Magnetization steps of spins 1/2 on a ring of 5 with a dangling site on each vertex

All 10 sites have spin s = 1/2. H = Σ J Sᵢ·Sⱼ over 10 bonds:
J = 1 on 1–2, 1–5, 1–6, 2–3, 2–7, 3–4, 3–8, 4–5, 4–9, 5–10
Bound the lowest energy E(S) of each total spin. With M the total Sᶻ, which M are provably the ground state's in H − hM?

Bounds on E(S) are rounded outwards (lower ones down, upper ones up), and the largest ε is rounded up. Gaps, steps and percentages come from the printed numbers.

The polarized state has E(5) = 10×0.25 = 2.5. A magnon Σ uᵢS⁻ᵢ lowers this by ε if εuᵢ = Σⱼ J sⱼ(uᵢ − uⱼ). Here Σⱼ J sⱼ is 1.5 on {1…5} and 0.5 on {6…10}, which leads to ε(ε − 1)(ε⁴ − (9/2)ε³ + 6ε² − (5/2)ε + 5/16)² = 0. The largest ε is the top root of ε⁴ − (9/2)ε³ + 6ε² − (5/2)ε + 5/16, just under 2.4381 (2-fold). Magnons are bosons whose hard cores and SᶻSᶻ repulsion (J > 0) only raise the energy, so E(5 − k) ≥ 2.5 − 2.4381k, and ε is the saturation field.

For S = 3, split H − M into solvable pieces, whose minima add up to a lower bound. S(A) sums the spins on the sites A, and a ⊗ b → c gives the sizes of two spins and of their sum. M′ is a piece's own M:
  S₁·S₆ − M′ is least at 1/2 ⊗ 1/2 → 0: −0.75 − 1×0 = −0.75; likewise S₂·S₇, S₃·S₈, S₄·S₉ and S₅·S₁₀
  0.5 S₁·S(2,5) is least at 1/2 ⊗ 1 → 1/2: 0.5×(−1) = −0.5; likewise S₂·S(1,3), S₃·S(2,4), S₄·S(3,5) and S₅·S(1,4)
Bonds in several pieces get their full J: 2×0.5 = 1 on 1–2 (and bonds equivalent by symmetry). The pieces' fields total 1 on every site. The sum is −5×0.75 − 5×0.5 = −6.25, so at M = S, E(S) ≥ −6.25 + S.

A moment bound minimizes ⟨H⟩ requiring only ⟨O†O⟩ ≥ 0 for spin polynomials O of a given degree (at degree 3, scalars and vectors on connected sites), and that S² acts as S(S+1) in the moments used. From degree 2 it also uses two facts about a sector's lowest state: ⟨[H, Sᵢ·Sⱼ×Sₖ]⟩ = 0, and ⟨[O, [H, O]]⟩ ≥ 0 for O = Σ c Sᵢ·Sⱼ. At S = 3 the sizes are 7 (<0.1 s), 81 (<0.1 s) and 126 (0.1 s) moments. Certified bounds on E(S), with the pieces retuned for each S:
S | multiplets | magnons ≥ | pieces ≥ | degree 1 ≥ | degree 2 ≥ | degree 3 ≥ | trial ≤
4 | 9 | 0.061 | −0.500 | −4.172 | 0.046 | 0.061 | 0.062
3 | 35 | −2.377 | −3.250 | −5.370 | −2.019 | −1.967 | −1.930
2 | 75 | −4.815 | −4.000 | −6.133 | −3.220 | −3.130 | −3.022
1 | 90 | −7.253 | −4.500 | −6.579 | −3.863 | −3.794 | −3.730
0 | 42 | −9.691 | −5.000 | −6.784 | −4.288 | −4.285 | −4.284

Relative to the spectrum's width, about 2.5 + 4.284 = 6.784, the worst gaps to the trial energies are 80% for magnons (at S = 0), 19% for pieces (at S = 3), 62% for degree 1 (at S = 4), 2.9% for degree 2 (at S = 2) and 1.6% for degree 3 (at S = 2).

M = S is lowest wherever its trial energy − hS is below the lower bound − hS′ of every other spin S′. That proves these steps below saturation:
  M = 0 between h = 0 and −3.794 + 4.284 = 0.49
  M = 1 between h = −3.73 + 4.285 = 0.555 and −3.13 + 3.73 = 0.6
  M = 2 between h = −3.022 + 3.794 = 0.772 and −1.967 + 3.022 = 1.055
  M = 3 between h = −1.93 + 3.13 = 1.2 and 0.061 + 1.93 = 1.991
  M = 4 between h = 0.062 + 1.967 = 2.029 and 2.5 − 0.062 = 2.438
The widest of these, at 3/5 of the full M, spans 32% of the saturation field.